Thermal magnetization of the spin-½ transverse-field Ising ferromagnet on the comb at T = 5

The infinite comb has sites A and B in each cell (x). The bonds are A–A(1), A–B and their translates, where a bare letter means cell 0. Each site has Pauli matrices X, Y, Z, and H is the sum of −XᵢXⱼ over bonds and −4 Zᵢ over sites. Bound ⟨Z₁⟩, where spin 1 is on A, in any equilibrium state at temperature T = 5 that has all of H's symmetries.

Bounds are rounded outwards (lower ones down, upper ones up), unless marked "about". Gaps come from the printed numbers.

In equilibrium no local operator a can lower the free energy, which gives the energy–entropy balance ⟨a†[H,a]⟩/T ≥ ⟨a†a⟩ ln(⟨a†a⟩/⟨aa†⟩). The right side is convex, and so at least its tangent (1 + t)⟨a†a⟩ − c⟨aa†⟩ whenever c ≥ eᵗ.

Number the nearby sites 2 = A(1), 3 = A(−1), 4 = B, 5 = A(2), 6 = B(1). Then [H, X₁] = −8iY₁ and [H, Z₁] = 2iY₁X₂ + 2iY₁X₃ + 2iY₁X₄, and so on. Symmetry, with complex conjugation, reduces the averages needed below to m₁ = ⟨Z₁⟩, m₂ = ⟨X₁X₂⟩ and m₃ = ⟨X₁X₄⟩. Each inequality is scaled to whole numbers.

For a lower bound:
a = X₂ + iY₂ has ⟨a†a⟩ = 2 − 2m₁, ⟨aa†⟩ = 2 + 2m₁ and ⟨a†[H,a]⟩ = −16 + 16m₁ + 4m₂ + 2m₃, and with t = −1/2, c = 5/8 gives −59 + 109m₁ + 16m₂ + 8m₃ ≥ 0.
As no m exceeds 1 in size, m₁ ≥ 35/109, about 0.321.

For an upper bound:
a = X₂ − iY₂ has ⟨a†a⟩ = 2 + 2m₁, ⟨aa†⟩ = 2 − 2m₁ and ⟨a†[H,a]⟩ = 16 + 16m₁ + 4m₂ + 2m₃, and with t = 2, c = 15/2 gives 61 − 89m₁ + 4m₂ + 2m₃ ≥ 0.
As no m exceeds 1 in size, m₁ ≤ 67/89, about 0.753.

Imposing this for every a on k connected sites, at 12 equally spaced t up to ±2.2, with stationarity and positive density matrices on k + 1 sites, is a semidefinite program. Gaps are relative to a 14-site cluster's uncertified 0.65.
k | shapes of k sites | unknown averages | m₁ ≥ | m₁ ≤ | gap | time
1 | 2 | 8 | 0.404 | 0.724 | 49% | 0.3 s
2 | 2 | 26 | 0.595 | 0.672 | 12% | 0.2 s
3 | 2 | 134 | 0.620 | 0.666 | 7.1% | 3 s

At k = 3, the range is [−0.978, 0.978] without the balance inequalities, [0.620, 0.978] with only the negative t, [0.408, 0.666] with only the positive t, and [0.616, 0.670] with four t up to ±1.8. Leaving out stationarity gives [0.599, 0.669]. At other temperatures, with the t spaced to suit, it is [0.194, 0.200] at T = 20, [0.367, 0.384] at T = 10, [0.839, 0.909] at T = 5/2 and [0.927, 0.977] at T = 5/4.